An electron in a tetragonal nanocrystal with 24 facets

In nm, the crystal is cut out by x ≤ 5, x + y ≤ 6, x + y + z ≤ 7 and x + y + 2z ≤ 12, with their images under all sign changes and the exchange of x and y. Bound the lowest eigenvalue λ of the continuum −∇² with hard walls, and the confinement energy 38.1λ/m meV for an effective mass of m = 0.13 electron masses.

Bounds are rounded outwards (lower ones down, upper ones up). Gaps, percentages and energies in meV come from the printed bounds.

facet | copies | corners | area | distance from (0, 0, 0) | copies×area/distance
x = 5 | 4 | (5, −1, −1), (5, 0, −2), (5, 1, −1), (5, 1, 1), (5, 0, 2), (5, −1, 1) | 6 | 5 | 24/5
x + y = 6 | 4 | (5, 1, −1), (1, 5, −1), (1, 5, 1), (5, 1, 1) | 8√2 | 3√2 | 32/3
x + y + z = 7 | 8 | (5, 0, 2), (5, 1, 1), (1, 5, 1), (0, 5, 2), (0, 2, 5), (2, 0, 5) | 15√3 | 7√3/3 | 360/7
x + y + 2z = 12 | 8 | (0, 0, 6), (2, 0, 5), (0, 2, 5) | √6 | 2√6 | 4

The volume is 40 + 64 + 280 + 32 = 416, and a ball of that volume has a lower level (Faber–Krahn), so λ ≥ 0.4602. A trial state that is constant on scaled copies of the surface gives λ ≤ π²Σ(area/distance)/(3×volume) ≈ π²×70.895/(3×416.00), at most 0.5607.

The section at height z or −z has the area S = 68 for 0 ≤ z ≤ 1, 82 − 12z − 2z² for 1 ≤ z ≤ 2, 98 − 28z + 2z² for 2 ≤ z ≤ 5 and 288 − 96z + 8z² for 5 ≤ z ≤ 6. By Faber–Krahn in the plane it costs at least V = (2.4048255…)²π/S, so the lowest level of −f″ + Vf is a lower bound. With each slab's least V, integrate −f″ + Vf = 0.421f downwards from f(6) = 0:

down to z | largest S | V ≥ | −f′/f
5.6 | 1.280 | 14.1 | 4.10
5.2 | 5.120 | 3.54 | 2.15
4.8 | 9.680 | 1.87 | 1.49
4.4 | 13.52 | 1.34 | 1.17
4 | 18.00 | 1.00 | 0.961
3.6 | 23.12 | 0.785 | 0.802
3.2 | 28.88 | 0.629 | 0.671
2.8 | 35.28 | 0.514 | 0.559
2.4 | 42.32 | 0.429 | 0.459
2 | 50.00 | 0.363 | 0.368
1.6 | 57.68 | 0.314 | 0.283
1.2 | 64.72 | 0.280 | 0.203
0.8 | 68.00 | 0.267 | 0.130
0.4 | 68.00 | 0.267 | 0.065
0 | 68.00 | 0.267 | 0.0027

With no node and f still growing at the middle, λ ≥ 0.421. Among states even under x → −x, y → −y and z → −z, Liu's Crouzeix–Raviart bound (10216 faces) puts the first two levels above 0.468 and 1.27. Given the second, Lehmann–Goerisch turns each Ritz upper bound into a lower one, here with polynomials on 94 tetrahedra:

degree | functions | lower | upper | gap/upper | time
2 | 140 | 0.4902 | 0.4959 | 1.1% | 30 ms
3 | 454 | 0.49227 | 0.49261 | 0.069% | 40 ms
4 | 1056 | 0.492386 | 0.492470 | 0.017% | 0.1 s
6 | 3500 | 0.492421 | 0.492435 | 0.0028% | 0.7 s

With 0.492421 ≤ λ ≤ 0.492435, the energy is 144.317 to 144.322 meV, of which Faber–Krahn proves 93% and the slices 85%. The lowest level that is odd under x → −x lies in [1.00660, 1.00695], by the same method, so it is 150.68 to 150.80 meV higher. The lowest level that is odd under z → −z lies in [0.97228, 0.97246], by the same method, so it is 140.63 to 140.69 meV higher.